Density-matrix bounds for HBeLi as the Be–H bond stretches, (4e, 9o)

The model geometry is linear, with these bond lengths in Å: Li–Be 2.44; Be–H 1.37. From there Be–H is set to r = 1.2, 1.37, 1.6, 2, 2.3, 2.7 and 3.4 Å, the pieces moving rigidly. At each point H is the Coulomb Hamiltonian of 4 electrons in the 9 natural orbitals of a ¹A₁ CASSCF/6-31G solution, with 2 inner orbitals (2 a₁) kept full. This finite model is defined by its integrals in double precision, and its lower bounds say nothing about the continuum.

Orbitals at 1.37 Å (C2v labels; main atomic weights; outer means beyond the valence shells):
1 (a₁): σ(Be–H); H 1s 72%, Be 2s 15%
2 (a₁): σ(Li–Be); Be 2s 42%, Li 2s 42%
3 (a₁): σ*(Li–Be); Li 2s 49%, Be 2s 26%
4 (b₁), 5 (b₂): π(Li–Be); Be 2p 67%, Li 2p 28%
6 (a₁): σ*(Be–H); Be 2p 60%, H 1s 23%
7 (a₁): outer σ
8 (b₁), 9 (b₂): π*(Li–Be); Li 2p 56%, Be 2p 32%, non-valence 12%

E(r) is H's lowest singlet eigenvalue, in millihartree (mEh) from −22.603 hartree. The correlation energy will mean its depth below the restricted Hartree–Fock solution of H that is reached from Φ, the closed-shell determinant of these orbitals with most weight in that state. How do the lower bounds hold up along this path, and do MP2 or coupled cluster fall below them?

Energy bounds are rounded outwards (lower ones down, upper ones up), and MP2, CCSD and CCSD(T) energies towards E. The bounds' gaps, and the percentages that follow, come from the printed numbers.

⟨H⟩ is linear in the one- and two-electron density matrices (the moments), so its minimum under conditions that every state obeys is a lower bound, here certified in interval arithmetic. The minimizing moments are called the optimum. With annihilators a, occupations n = a†a and their total N, ⟨B†B⟩ ≥ 0 for any linear combination B of monomials aa (D), a†a† (Q) or a†a (G). For aaa (T1) or a†aa (T2), the three-electron terms cancel in ⟨B†B + BB†⟩ ≥ 0. The moments are spin-invariant, and obey the sum rules ⟨X(N − 4)⟩ = ⟨XS_z⟩ = 0 for X = 1 or a†a.

Full CI gives the trial state Ψ (¹A₁), which is numerically exact, so the gaps below are the lower bounds' own slack.
r | natural occupations | weight of Φ | correlation energy | E ≤
1.2 Å | 1.97 1.89 0.04 0.04 0.04 0.01 0.01 0.00 0.00 | 0.93 | 45.2 | −36.751
1.37 Å | 1.97 1.89 0.04 0.04 0.04 0.02 0.01 0.00 0.00 | 0.93 | 46.2 | −46.846
1.6 Å | 1.96 1.89 0.04 0.04 0.04 0.03 0.00 0.00 0.00 | 0.93 | 48.1 | −38.866
2 Å | 1.92 1.89 0.07 0.04 0.04 0.03 0.00 0.00 0.00 | 0.91 | 53.6 | −7.257
2.3 Å | 1.89 1.87 0.12 0.04 0.04 0.03 0.00 0.00 0.00 | 0.88 | 61.2 | 16.298
2.7 Å | 1.88 1.73 0.25 0.04 0.04 0.03 0.00 0.00 0.00 | 0.81 | 77.7 | 40.415
3.4 Å | 1.85 1.38 0.60 0.05 0.05 0.05 0.01 0.01 0.01 | 0.63 | 120 | 60.116

Lower bounds, with each gap as a share of the correlation energy:
r | DQ | DQG | DQG+T1 | DQG+T1+T2
1.2 Å | −77.3 (90%) | −39.06 (5.1%) | −38.651 (4.2%) | −36.809 (0.13%)
1.37 Å | −89.0 (91%) | −49.32 (5.4%) | −48.86 (4.4%) | −46.909 (0.14%)
1.6 Å | −83.4 (93%) | −41.69 (5.9%) | −41.09 (4.6%) | −38.936 (0.15%)
2 Å | −56.2 (91%) | −11.00 (7.0%) | −10.04 (5.2%) | −7.345 (0.16%)
2.3 Å | −41.3 (94%) | 11.77 (7.4%) | 12.91 (5.5%) | 16.192 (0.17%)
2.7 Å | −40.3 (104%) | 34.79 (7.2%) | 36.10 (5.6%) | 40.286 (0.17%)
3.4 Å | −47.7 (90%) | 54.46 (4.7%) | 55.50 (3.8%) | 59.961 (0.13%)
mean seconds | 0.2 | 0.4 | 0.7 | 6.2

Next is the DQG optimum, uncertified. An eigenvalue is the least value of a condition's mean square over B with coefficients of norm 1 (– if above −10⁻⁵).
r | DQG gap | largest difference from Ψ's occupations | T1 eigenvalue | T2 eigenvalue | gap closed by T1
1.2 Å | 2.309 | 0.0067 | −0.0023 | −0.0078 | 18%
1.37 Å | 2.474 | 0.0075 | −0.0037 | −0.0097 | 19%
1.6 Å | 2.824 | 0.011 | −0.0039 | −0.011 | 21%
2 Å | 3.743 | 0.016 | −0.0055 | −0.015 | 26%
2.3 Å | 4.528 | 0.024 | −0.0064 | −0.018 | 25%
2.7 Å | 5.625 | 0.026 | −0.0087 | −0.023 | 23%
3.4 Å | 5.656 | 0.026 | −0.012 | −0.031 | 18%

At 1.37 Å, Ψ has the leading weights |220000000⟩ 0.929, |200200000⟩ 0.017, |200020000⟩ 0.017 (digits are occupations of that point's natural orbitals, in order). The DQG optimum violates T2, for example on orbitals 1 [σ(Be–H)], 2 [σ(Li–Be)] and 6 [σ*(Be–H)]. Take B₁ = a†₁↓a₂↑a₁↑ and B₂ = a†₂↓a₆↑a₁↑ (braces are anticommutators).
rounded mean of | Ψ | DQG
{B₁†, B₁} = n₁↑(1−n₁↓)n₂↑ + (1−n₁↑)n₁↓(1−n₂↑) = n₁↓ − n₁↑n₁↓ + n₁↑n₂↑ − n₁↓n₂↑ | 0.0014 | 0.0009
{B₂†, B₂} = n₁↑(1−n₂↓)n₆↑ + (1−n₁↑)n₂↓(1−n₆↑) | 0.0047 | 0.0001
{B₁†, B₂} = [n₁↑ + (1−n₁↑)]a†₂↑a†₂↓a₆↑a₁↓ = a†₂↑a†₂↓a₆↑a₁↓ | 0.0000 | 0.0022
In the last column the cross term's size exceeds the Cauchy–Schwarz limit √(0.0009×0.0001) = 0.0003. For B = B₁ − B₂, ⟨B†B + BB†⟩ = 0.0009 + 0.0001 − 2×0.0022 = −0.0034, against 0.0061 in Ψ. Alone, this 2×2 block gives E ≥ −49.28, closing 1.6% of the gap.

That optimum also violates T1, for example on orbitals 2 [σ(Li–Be)], 3 [σ*(Li–Be)] and 4, 5 [π(Li–Be)]. Take B₁ = a₅↓a₅↑a₄↑, B₂ = a₄↑a₃↓a₃↑ and B₃ = a₄↑a₂↓a₂↑.
rounded mean of | Ψ | DQG
{B₁†, B₁} = n₄↑n₅↑n₅↓ + (1−n₄↑)(1−n₅↑)(1−n₅↓) = 1 − n₄↑ − n₅↑ − n₅↓ + n₄↑n₅↑ + n₄↑n₅↓ + n₅↑n₅↓ | 0.9614 | 0.9604
{B₂†, B₂} = n₃↑n₃↓n₄↑ + (1−n₃↑)(1−n₃↓)(1−n₄↑) | 0.9600 | 0.9587
{B₃†, B₃} = n₂↑n₂↓n₄↑ + (1−n₂↑)(1−n₂↓)(1−n₄↑) | 0.0346 | 0.0325
{B₁†, B₂} = [n₄↑ + (1−n₄↑)]a†₅↑a†₅↓a₃↓a₃↑ = a†₅↑a†₅↓a₃↓a₃↑ | 0.0162 | 0.0168
{B₁†, B₃} = [n₄↑ + (1−n₄↑)]a†₅↑a†₅↓a₂↓a₂↑ = a†₅↑a†₅↓a₂↓a₂↑ | −0.1266 | −0.1292
{B₂†, B₃} = [n₄↑ + (1−n₄↑)]a†₃↑a†₃↓a₂↓a₂↑ = a†₃↑a†₃↓a₂↓a₂↑ | −0.1229 | −0.1246
For B = B₁ + B₂ + 8B₃, the last column gives ⟨B†B + BB†⟩ = 0.9604 + 0.9587 + 64×0.0325 + 2×0.0168 − 16×0.1292 − 16×0.1246 = −0.0281, against 0.1762 in Ψ. Alone, this 3×3 block gains next to nothing.

At 3.4 Å, where the DQG gap is largest in mEh, Ψ has the leading weights |220000000⟩ 0.634, |202000000⟩ 0.268, |111001000⟩ 0.025. The DQG optimum violates T1, for example on orbitals 2 [σ(Be–H)] and 3 [σ*(Be–H)]. Take B₁ = a₃↓a₃↑a₂↑ and B₂ = a₃↑a₂↓a₂↑.
rounded mean of | Ψ | DQG
{B₁†, B₁} = n₂↑n₃↑n₃↓ + (1−n₂↑)(1−n₃↑)(1−n₃↓) = 1 − n₂↑ − n₃↑ − n₃↓ + n₂↑n₃↑ + n₂↑n₃↓ + n₃↑n₃↓ | 0.0057 | 0.0190
{B₂†, B₂} = n₂↑n₂↓n₃↑ + (1−n₂↑)(1−n₂↓)(1−n₃↑) | 0.0043 | 0.0033
{B₁†, B₂} = −[n₂↑n₃↑ − (1−n₂↑)(1−n₃↑)]a†₃↓a₂↓ = (1 − n₂↑ − n₃↑)a†₃↓a₂↓ | 0.0046 | 0.0103
In the last column the cross term's size exceeds the Cauchy–Schwarz limit √(0.0190×0.0033) = 0.0079. For B = B₁ − 2B₂, ⟨B†B + BB†⟩ = 0.0190 + 4×0.0033 − 4×0.0103 = −0.0090, against 0.0045 in Ψ. Alone, this 2×2 block gives E ≥ 54.49, closing 0.5% of the gap.

That optimum also violates T2, for example on orbitals 2 [σ(Be–H)], 3 [σ*(Be–H)] and 4 [Be 2pπ]. Take B₁ = a†₄↓a₄↑a₃↑ and B₂ = a†₄↓a₄↑a₂↑.
rounded mean of | Ψ | DQG
{B₁†, B₁} = n₃↑n₄↑(1−n₄↓) + (1−n₃↑)(1−n₄↑)n₄↓ = n₄↓ + n₃↑n₄↑ − n₃↑n₄↓ − n₄↑n₄↓ | 0.0023 | 0.0049
{B₂†, B₂} = n₂↑n₄↑(1−n₄↓) + (1−n₂↑)(1−n₄↑)n₄↓ | 0.0025 | −0.0004
{B₁†, B₂} = [n₄↑(1−n₄↓) − (1−n₄↑)n₄↓]a†₃↑a₂↑ = (n₄↑ − n₄↓)a†₃↑a₂↑ | 0.0003 | −0.0058
The last column's −0.0004 for B₂ is already impossible, and the cross term makes it worse. For B = B₁ + B₂, ⟨B†B + BB†⟩ = 0.0049 − 0.0004 − 2×0.0058 = −0.0071, against 0.0054 in Ψ. Alone, this 2×2 block gives E ≥ 54.49, closing 0.5% of the gap.

MP2, CCSD (iterated from the CISD amplitudes) and CCSD(T) are floating-point values for the same H, on the restricted Hartree–Fock solution that Φ relaxes to. A value below a lower bound is marked with the first rung that shows it. Unmarked values lie above E.
r | HOMO–LUMO gap (hartree) | MP2 | CCSD | CCSD(T)
1.2 Å | 0.33 | −20.6 | −36.19 | −36.55
1.37 Å | 0.33 | −30.2 | −46.24 | −46.62
1.6 Å | 0.33 | −21.0 | −38.14 | −38.58
2 Å | 0.33 | 14.5 | −6.11 | −6.79
2.3 Å | 0.32 | 43.4 | 18.11 | 17.00
2.7 Å | 0.30 | 78.0 | 43.6 | 41.45
3.4 Å | 0.20 | 121.9 | 66.4 | 59.40 < DQG+T1+T2
CCSD(T) is below this H's exact energy at 3.4 Å, by at least 59.961 − 59.40 = 0.561 mEh (0.47% of the correlation energy).

One point's lower bound and another's upper bound enclose E(3.4 Å) − E(1.37 Å), which the trial energies put at 106.962.
conditions | at least | at most | width over that
DQG | 54.46 − (−46.846) = 101.306 | 60.116 − (−49.32) = 109.436 | 7.6%
DQG+T1 | 55.50 − (−46.846) = 102.346 | 60.116 − (−48.86) = 108.976 | 6.2%
DQG+T1+T2 | 59.961 − (−46.846) = 106.807 | 60.116 − (−46.909) = 107.025 | 0.20%
DQG proves that 1.37 Å is the lowest of these points in this orbital space, whereas DQ cannot rule out 1.2 Å, 1.6 Å, 2 Å or 3.4 Å.